The transverse-field Ising model on an 8-site fragment of the triangular lattice, at Γ = 0.5

With Pauli matrices on 8 sites, H = C − Γ Σ Xᵢ and C = Σ J ZᵢZⱼ over 11 bonds:
J = 1 on 1–4, 1–5, 2–3, 2–6, 3–4, 3–6, 3–7, 4–5, 4–7, 6–7, 7–8
Bound the lowest energy E₀.

Bounds are rounded outwards (lower ones down, upper ones up), and the values g(b) are rounded down before they are summed. Errors come from the printed bounds.

C is least, −5, in 24 configurations, such as {1,2,3,5,7} down, which frustrates 1–5, 2–3, 3–7. So −5 − 8×0.5 = −9 ≤ E₀ ≤ −5. Give each site half of its bonds' energy, of size at most ½Σ|J|. Xᵢ anticommutes with that, so E₀ ≥ −√(0.5² + 0.5²) − 3×√(0.5² + 1²) − √(0.5² + 1.5²) − 3×√(0.5² + 2²) ≥ −11.828. That ignores frustration. Sharing out only 0.15C, and bounding the rest by C's minimum, E₀ ≥ −0.85×5 − √(0.5² + 0.075²) − 3×√(0.5² + 0.15²) − √(0.5² + 0.225²) − 3×√(0.5² + 0.3²) ≥ −8.620.

No off-diagonal element is positive, so E₀ ≥ min Hψ/ψ over configurations, for any ψ > 0 (Barta). Take ψ = r^(C/2) with r = 0.61. If flipping site i raises C by 2bᵢ, then Hψ/ψ = Σ g(bᵢ) with g(b) = −b/2 − 0.5×0.61ᵇ, which is at least −2.07 at b = 4, −1.614 at 3, −1.187 at 2, −0.805 at 1, −0.5 at 0, −0.32 at −1, −0.344 at −2, −0.703 at −3, −1.612 at −4. The worst configuration at each value of C:
C | configurations | down spins of the worst | Hψ/ψ
−5 | 24 | {1,2,3,5,7} | g(4) + g(3) + g(2) + g(1) + 4g(0) ≥ −7.676
−3 | 54 | {4,6} | g(4) + g(3) + 5g(0) + g(−1) ≥ −6.504
−1 | 62 | {2,7} | g(4) + g(2) + 2g(1) + g(0) + 3g(−2) ≥ −6.399
1 | 54 | {1,2,3,5,6,7} | g(4) + g(1) + 3g(0) + 2g(−2) + g(−3) ≥ −5.766
3 | 30 | {1…5,7} | g(3) + g(1) + 2g(0) + 3g(−2) + g(−4) ≥ −6.063
5 | 18 | {1,2,3,4,6,7} | g(2) + g(1) + g(0) + 3g(−2) + g(−3) + g(−4) ≥ −5.839
7 | 10 | {1} | g(2) + g(0) + g(−1) + 2g(−2) + g(−3) + 2g(−4) ≥ −6.622
9 | 2 | {1…7} | g(1) + 4g(−2) + g(−3) + 2g(−4) ≥ −6.108
11 | 2 | {} | g(−1) + 3g(−2) + g(−3) + 3g(−4) ≥ −6.891
So Barta's bound is E₀ ≥ −7.676.

The eigenvector certifies −6.94980 ≤ E₀ ≤ −6.94979. It has mean X ≈ 0.62, and weight ≈ 0.82 on the 24 minima of C. Optimized Barta and Rayleigh bounds, with sizes counted after symmetry, and errors from that upper end relative to the 1.94979 that it gains below −5:
  log ψ ∝ C (1 parameter): −7.658 (36%) and −6.792 (8.1%)
  a weight per bond (10 parameters): −7.341 (20%) and −6.878 (3.7%)
  + ZᵢZⱼ at distance 2 (18 parameters): −7.088 (7.1%) and −6.936 (0.71%)
  + all ZᵢZⱼ (22 parameters): −7.064 (5.9%) and −6.9405 (0.48%)
  + any function of each bᵢ (29 parameters): −6.998 (2.5%) and −6.9458 (0.20%)
Minimizing ⟨H⟩ subject only to ⟨O†O⟩ ≥ 0 needs no enumeration. It gives −7.501 (28%; 73 moments) with O spanned by 1 and single Paulis, −7.298 (18%; 148 moments) with bond ZZ too and −6.9597 (0.51%; 741 moments, 0.4 s) with all bond strings.

The two simple lower bounds at other fields, each retuned, with wC shared out among the sites and the rest bounded by C's minimum:
Γ | w | anticommutation ≥ | r | Barta ≥ | E₀ ≤
0.25 | 0.1 | −6.82 | 0.51 | −6.25 | −5.84
1 | 0.35 | −12.24 | 0.712 | −10.84 | −9.90
3 | 1 | −26.70 | 0.8633 | −25.43 | −24.78
10 | 1 | −80.87 | 0.9528 | −80.51 | −80.26